Temple and Schur bounds for Mn₂Cr as a triangle

Site 1 is Cr³⁺ (s = 3/2); sites 2, 3 are Mn²⁺ (s = 5/2). H = Σ J Sᵢ·Sⱼ over 3 bonds (model values, cm⁻¹):
J = 10 on 1–3
J = 8 on 1–2
J = 2 on 2–3
Bound E(S), the lowest energy of total spin S, and find the ground state's spin.

Bounds are rounded outwards (lower ones down, upper ones up), and the squared elements w and the terms of Schur's sum are rounded up. Errors and differences come from the printed numbers.

With S(…) summing spins, H is H₀ = 2 S₂·S₃ + 8 S₁·S(2,3) plus V = 2 S₁·S₃. If S(2,3) has spin a, H₀ has Kambe's levels ε = −3 a(a+1) + 4 S(S+1) − 32.5. Also 2 S₁·S₃ ≥ −2×(3/2)×(5/2 + 1) = −10.5.

By Weyl, a sector's nth level is at least its nth ε − 10.5; ρ is this bound for n = 2. Its first Kambe state has ⟨H⟩ = η ≥ E, where each bond of V adds J × projection factors × the dot product of the groups it joins. V's squared elements w to other states follow from 6j symbols, and only nonzero ones are listed. Temple gives E ≥ η − Σw/(ρ − η) if η < ρ. The Schur complement gives E ≥ L if L < ρ and Σ w/(ε − 10.5 − L) ≤ η − L.

S = 7/2, 4 multiplets: a = 5 at ε = −59.5, 4 at −29.5, 3 at −5.5, 2 at 12.5.
  η = −59.5 + 2×(1/2)×(−9) = −68.5, and ρ = −40.
  To a = 4 at −29.5: w = 2²×77/48 < 6.417
  Temple: E ≥ −68.5 − 6.417/28.5 ≥ −68.726.
  Schur: L = −68.724 works, as 6.417/28.724 ≤ 0.2235 ≤ 0.224.

S = 5/2, 4 multiplets: a = 4 at ε = −57.5, 3 at −33.5, 2 at −15.5, 1 at −3.5.
  η = −57.5 + 2×(1/2)×(−15/2) = −65, and ρ = −44.
  To a = 3 at −33.5: w = 2²×75/28 < 10.72
  Temple: E ≥ −65 − 10.72/21 ≥ −65.511.
  Schur: L = −65.499 works, as 10.72/21.499 ≤ 0.4987 ≤ 0.499.

Diagonalization certifies −68.683959 ≤ E(7/2) ≤ −68.683958. Errors from that upper end, relative to η − E ≈ −68.5 + 68.683958 = 0.183958, with Schur and Ritz keeping the lowest Kambe states exactly:
  Weyl: ≥ −70 (715%)
  Temple: ≥ −68.726 (23%)
  1 state: ≥ −68.724 (22%), ≤ −68.5 (100%)
  2 states: ≥ −68.68427 (0.17%), ≤ −68.6823 (0.90%)
  3 states: ≥ −68.683961 (<0.01%), ≤ −68.683950 (<0.01%)
Second-order perturbation theory, −68.5 − 6.417/30 ≈ −68.714, is too low by 16% of η − E.

For other spins Weyl gives E(3/2) ≥ −64 from a = 3, E(1/2) ≥ −58 from a = 2, E(9/2) ≥ −34 from a = 5, and no less for the rest. So S = 7/2 is lowest, by between −65.499 + 68.683958 = 3.184958 and −65 + 68.683959 = 3.683959 cm⁻¹.